Slowest relaxation of a stirred mixture of 3 species

N particles react by
2A ⇌ A + C, k = 2 forward, 3 back
2A ⇌ 2B, k = 1 forward, 9 back
A + C ⇌ B + C, k = 1 forward, 3 back
A + C ⇌ 2C, k = 2 forward, 3 back
B + C ⇌ 2C, k = 2 forward, 1 back
at rates k·nn′/N, or k·n(n − 1)/N for like reactants. Bound the master equation's least nonzero decay rate Δ, over all compositions, as N → ∞.

All bounds are rounded outwards (lower ones down, upper ones up). The percentage width comes from the printed bounds.

Write dp/dt = −Hp/N. Detailed balance holds at A:B:C = 3:1:2, so H is similar to a sum of positive terms hᵢⱼ, one for each pair of particles. Two particles: H = [[6,−3,−18,0,0], [−4,6,0,−3,−6], [−2,0,18,0,0], [0,−1,0,5,−2], [0,−2,0,−2,8]] on AA,AC,BB,BC,CC; and H = 0 on any other pair. So a pair term has norm at most 20.621.

Upper bounds. The fractions obey a′ = −4a² + 18b² + 3bc + 3c², b′ = 2a² + ac − 18b² − 5bc + c², c′ = 2a² − ac + 2bc − 4c². Near an equilibrium, linear observables are eigenfunctions up to an error of order 1/√N, so each nonzero eigenvalue x of the linearized dynamics is at least Δ. Its matrix is minus the Jacobian. For example, by composition A:B:C,
3:1:2 has [[24,−42,−15], [−14,46,−2], [−10,−4,17]]/6, x(2x² − 29x + 86) = 0, so Δ ≤ (29 − 3√17)/4 ≤ 4.1577.

Lower bounds. H² sums products of pair terms that coincide (≥ 0), share one particle (T) or are disjoint (R ≥ 0). If T + tR ≥ κH for n particles and some fixed t, averaging over the n-subsets of N particles gives T + tR(n − 3)/(N − 3) ≥ κH(N − 2)/(n − 2). For large N the left side is at most H², so Δ ≥ κ/(n − 2). For n = 3, κ is the least generalized eigenvalue away from the zero mode. On the class of connected states on which H acts:
AAA,AAB,AAC,ABB,ABC,ACC,BBB,BBC,BCC,CCC: H = [[18,0,−6,−18,0,0,0,0,0,0], [0,6,0,0,−3,0,−54,0,0,0], [−12,0,18,0,−3,−12,0,−18,0,0], [−6,0,0,18,0,0,0,0,0,0], [0,−4,−2,0,11,−2,0,−6,−6,0], [0,0,−8,0,−2,20,0,0,−6,−18], [0,−2,0,0,0,0,54,0,0,0], [0,0,−2,0,−1,0,0,28,−2,0], [0,0,0,0,−2,−2,0,−4,18,−6], [0,0,0,0,0,−4,0,0,−4,24]], T = [[252,0,−144,−216,9,54,0,108,0,0], [0,72,6,0,−15,6,−1944,0,0,0], [−288,12,324,144,−24,−300,0,−378,108,162], [−72,0,24,72,0,0,0,0,0,0], [12,−20,−16,0,66,−6,0,−132,−72,72], [72,8,−200,0,−6,378,0,108,−102,−522], [0,−72,0,0,0,0,1944,0,0,0], [24,0,−42,0,−22,18,0,410,−66,12], [0,0,24,0,−24,−34,0,−132,236,−156], [0,0,24,0,16,−116,0,16,−104,432]], κ = −2.579
That proves nothing.

Lower bounds on Δ as n grows. Knabe's version uses only the n-particle gap ε and the pair term's norm, and the other columns are κ/(n − 2):
n | largest matrix | gap ε of H ≥ | Knabe (ε − 20.621)/(n − 2) | t = 0 | t = 1 | t = 100 | seconds
3 | 10 | 3.03 | none | fails (≈ −2.6) | fails (≈ −2.6) | fails (≈ −2.6) | 0.02
4 | 15 | 6.96 | none | fails (≈ −0.61) | 0.874 | 3.62 | 0.02
5 | 21 | 12.01 | none | 0.541 | 2.28 | 4.130 | 0.03
7 | 36 | 23.33 | 0.5418 | 1.42 | 3.38 | 4.146 | 0.03
10 | 66 | 35.96 | 1.91 | 1.86 | 3.70 | 4.1512 | 0.03
15 | 136 | 56.79 | 2.78 | 2.14 | 3.88 | 4.1539 | 0.1
25 | 351 | 98.39 | 3.38 | 2.33 | 4.00 | 4.1556 | 0.6

So 4.1556 ≤ Δ ≤ 4.1577, a width of 0.051% of the upper bound. A worst state (uncertified) at n = 25, t = 100 has mean composition 49:17:34%, against 50:17:33% for the best equilibrium above.